H₅⁴⁺ as a centred tetrahedron: a lower bound from the local energy, built term by term

An electron moves around these fixed nuclei, with positions (x, y, z) in bohr:
  1: charge 1 at (0, 0, 0)
  2: charge 1 at (3.27, 0, 2.31)
  3: charge 1 at (0, 3.27, −2.31)
  4: charge 1 at (0, −3.27, −2.31)
  5: charge 1 at (−3.27, 0, 2.31)
E is the ground-state energy. In atomic units, without the constant repulsion between the nuclei, H = −∇²/2 + V, where V is the sum over the nuclei of −(charge)/(distance from the nucleus). Write Δ for ∇².
A variational calculation with many Gaussians gives E ≈ −1.5056 (computed). The task is to prove a lower bound without a basis set.

Terms that are alike share a coefficient, and are written as sums:
  Σ is over all the nuclei
  Σ_A is over nucleus 1
  Σ_B is over nuclei 2, 3, 4 and 5
  Σ_K is over the pairs (1, 2), (1, 3), (1, 4) and (1, 5), 4.0 apart
Inside a sum, a is the electron's distance from the first nucleus and b from the second. So |∇a| = 1 and Δa = 2/a, and c = ∇a·∇b is the cosine of the angle between the directions to the two nuclei. Also r² = x² + y² + z².

The local energy of φ = exp(−S) is
  W = Hφ/φ = V + ΔS/2 − |∇S|²/2.
For any state ψ, integration by parts gives ⟨ψ|H − W|ψ⟩ = ∫|∇ψ − ψ∇φ/φ|²/2 ≥ 0, so E ≥ inf W (Barta's inequality). Here S must be finite inside the region. It may have cusps, but no kink across a surface, which would add a delta function to W. W is concave in the coefficients of S, so optimizing them is a convex problem with one constraint for each configuration, and only a few constraints are active. Adding a multiple of f to S changes W at the rate Δf/2 − ∇S·∇f. It can raise the best bound by at most its coefficient times the sum of these rates, weighted by the active constraints' Lagrange multipliers. Limits are for ε → 0⁺. Where W diverges, the constraint is that its leading coefficient is not negative, and the rates are those of that coefficient. The rates use the printed coefficients. Multipliers and optimized values are only computed. The multipliers add up to 1, apart from those where W diverges, and negligible ones are left out. “Proved” means that W ≥ the bound was verified for all configurations by interval arithmetic on boxes, with 1/r as a coordinate far away, and with each pole bounded through its coefficient. Proved bounds are rounded down, and the gaps and their percentages come from the bounds and E as printed.

Start with S = α Σ_A(a) + β Σ_B(a), a product of orbitals on all the nuclei. W's poles at the nuclei must not be negative, so α ≥ 1 and β ≥ 1. But far away all the ∇a are parallel, so |∇S|² tends to at least 25, and the best bound is only −25/2. S needs each cusp only near its own nucleus.

Each new term comes from a scan of simple ones, with additive constants sized from the variational calculation. Every candidate in turn is added, with all the coefficients roughly optimized, and one is picked by how close its bound comes to the computed E, with a penalty for a long formula. The other candidates shown are sampled afterwards, favouring those that gain, but leaving out any that beat it or nearly tie. Pairs of the candidates shown are tried too, though some may be skipped. A pair is kept only if it looks clearly better than those tried that include the term picked and have no tiny coefficient. The search also tries dropping a term that it added earlier. These tries are reported only when they are adopted.

Round 1. About 80 candidates are tried for a term γf, including these:
  f = Σ_K(ln(a + b)), Δf = Σ_K(2/(a(a + b)) + 2/(b(a + b)) − 2(1 + c)/(a + b)²).
  f = Σ_A(ln(5 + a²)), Δf = Σ_A(6/(5 + a²) − 4a²/(5 + a²)²).
  f = ln(2 Σ_A(exp(−0.8a)) + Σ_B(exp(−0.8a))).
  f = Σ_A(ln(2 + a²)), Δf = Σ_A(6/(2 + a²) − 4a²/(2 + a²)²).
With all the coefficients optimized again:
  f | best γ | bound
  Σ_K(ln(a + b)) | 4.0 | −2.08
  Σ_A(ln(5 + a²)) | no gain (meaning under about 1% of what is left to gain)
  ln(2 Σ_A(exp(−0.8a)) + Σ_B(exp(−0.8a))) | −1.3 | −1.55
  Σ_A(ln(2 + a²)) | no gain
Keep ln(2 Σ_A(exp(−0.8a)) + Σ_B(exp(−0.8a))), so that S = α Σ_A(a) + β Σ_B(a) + γ ln(2 Σ_A(exp(−0.8a)) + Σ_B(exp(−0.8a))).
With γ = −1.26, β = 0.09 and α = 0.07, E ≥ −1.551 is proved, which leaves a gap of 0.045 to the computed E.

Round 2. About 70 candidates are tried for a term δf, including these:
  f = ln(Σ(exp(−a))), for which, with m for the sum, ∇m = Σ((−exp(−a))∇a), Δm = Σ((1 − 2/a) exp(−a)) and Δf = Δm/m − |∇m|²/m².
  f = ln(Σ(exp(−0.8a))), for which, with m for the sum, ∇m = Σ((−0.8 exp(−0.8a))∇a), Δm = Σ((0.64 − 1.6/a) exp(−0.8a)) and Δf = Δm/m − |∇m|²/m².
  f = Σ_A(ln(0.5 + a)), Δf = Σ_A(2/(a(0.5 + a)) − 1/(0.5 + a)²).
  f = Σ_A(a²/(5 + a)), Δf = Σ_A(6/(5 + a) − 6a/(5 + a)² + 2a²/(5 + a)³).
With all the coefficients optimized again:
  f | best δ | bound
  ln(Σ(exp(−a))) | 0.80 | −1.524
  ln(Σ(exp(−0.8a))) | 0.61 | −1.537
  Σ_A(ln(0.5 + a)) | 0.021 | −1.546
  Σ_A(a²/(5 + a)) | no gain
Keep ln(Σ(exp(−a))), so that S = α Σ_A(a) + β Σ_B(a) + γ ln(2 Σ_A(exp(−0.8a)) + Σ_B(exp(−0.8a))) + δ ln(Σ(exp(−a))).
With δ = 0.8, γ = −2.35, β = 0.084 and α = 0.008, E ≥ −1.5243 is proved, which leaves a gap of 0.019.

Round 3. About 60 candidates are tried for a term ηf, including these:
  f = Σ_B(ln(1 + a)), Δf = Σ_B(2/(a(1 + a)) − 1/(1 + a)²).
  f = 1/(0.5 + r²), Δf = 8r²/(0.5 + r²)³ − 6/(0.5 + r²)².
  f = ln(Σ(1/(1 + a²))), for which, with m for the sum, ∇m = Σ((−2a/(1 + a²)²)∇a), Δm = Σ(8a²/(1 + a²)³ − 6/(1 + a²)²) and Δf = Δm/m − |∇m|²/m².
  f = 1/(2 + r²), Δf = 8r²/(2 + r²)³ − 6/(2 + r²)².
  f = Σ_K(a/(5 + b)), Δf = Σ_K(2/(a(5 + b)) − 2a/(b(5 + b)²) − 2c/(5 + b)² + 2a/(5 + b)³).
  f = Σ_B(ln(5 + a)), Δf = Σ_B(2/(a(5 + a)) − 1/(5 + a)²).
With all the coefficients optimized again:
  f | best η | bound
  Σ_B(ln(1 + a)) | no gain
  1/(0.5 + r²) | 0.0021 | −1.5229
  ln(Σ(1/(1 + a²))) | 0.012 | −1.5215
  1/(2 + r²) | 0.031 | −1.5213
  Σ_K(a/(5 + b)) | −0.26 | −1.5225
  Σ_B(ln(5 + a)) | −0.68 | −1.5228
Keep 1/(2 + r²), so that S = α Σ_A(a) + β Σ_B(a) + γ ln(2 Σ_A(exp(−0.8a)) + Σ_B(exp(−0.8a))) + δ ln(Σ(exp(−a))) + η/(2 + r²).
With η = 0.03, δ = 0.8, γ = −2.36, β = 0.09 and α = 0.0006, E ≥ −1.5216 is proved, which leaves a gap of 0.016.
At the optimum, the active constraints are:
  (1) (0, 1.1, 0.8), 1.4 from nucleus 1: multiplier 0.59
  (2) (0.36, 0, −0.26), 0.44 from nucleus 1: multiplier 0.21
  (3) (0, 2.5, −0.5), 2.0 from nucleus 3: multiplier 0.17
  (4) (3.77, 0, 2.66), 0.61 from nucleus 2: multiplier 0.03

Round 4. About 55 candidates are tried for a term ζf, including these:
  f = Σ_K((a − b)²/(a + b)²), Δf = Σ_K(4(a − b)/(a(a + b)²) − 4(a − b)/(b(a + b)²) + 4(1 − c)/(a + b)² − 4(a − b)²/(a(a + b)³) − 4(a − b)²/(b(a + b)³) + 12(1 + c)(a − b)²/(a + b)⁴).
  f = Σ_B(a²/(5 + a)), Δf = Σ_B(6/(5 + a) − 6a/(5 + a)² + 2a²/(5 + a)³).
  f = ln(0.5 Σ_A(exp(−0.5a)) + Σ_B(exp(−0.5a))).
  f = Σ_K(ln(a + b)).
With all the coefficients optimized again:
  f | rates at (1), (2), (3), (4) | weighted sum | best ζ | bound
  Σ_K((a − b)²/(a + b)²) | 0.79, −2.0, 0.26, 0.14 | 0.095 | 0.0051 | −1.5210
  Σ_B(a²/(5 + a)) | 0.023, 0.58, −0.18, −2.4 | 0.033 | 0.12 | −1.5191
  ln(0.5 Σ_A(exp(−0.5a)) + Σ_B(exp(−0.5a))) | 0.11, −0.23, −0.0099, −0.0092 | 0.015 | 0.25 | −1.5195
  Σ_K(ln(a + b)) | −0.33, 1.1, −0.26, −0.87 | −0.034 | −0.17 | −1.5173
Keep Σ_K(ln(a + b)), so that S = α Σ_A(a) + β Σ_B(a) + γ ln(2 Σ_A(exp(−0.8a)) + Σ_B(exp(−0.8a))) + δ ln(Σ(exp(−a))) + η/(2 + r²) + ζ Σ_K(ln(a + b)).
With ζ = −0.17, η = 0.06, δ = 0.6, γ = −2.123, β = 0.083 and α = 0.16, E ≥ −1.5179 is proved, which leaves a gap of 0.012.

So far, S = 0.16 Σ_A(a) + 0.083 Σ_B(a) − 2.123 ln(2 Σ_A(exp(−0.8a)) + Σ_B(exp(−0.8a))) + 0.6 ln(Σ(exp(−a))) + 0.06/(2 + r²) − 0.17 Σ_K(ln(a + b))
gives E ≥ −1.5179. The gap is 0.82% of the binding energy, −E.

The search went further. Those steps are left out, as each gained little or was not proved, but they did lead to a better bound. The best one proved is E ≥ −1.5168, which leaves a gap of 0.011, and comes from
  S = 0.1663 Σ_A(a) + 0.0837 Σ_B(a) − 2.283 ln(2 Σ_A(exp(−0.8a)) + Σ_B(exp(−0.8a))) + 0.64 ln(Σ(exp(−a))) + 0.05/(2 + r²) − 0.2 Σ_K(ln(a + b)) + 0.05 ln(2 Σ_A(exp(−1.2a)) + Σ_B(exp(−1.2a))).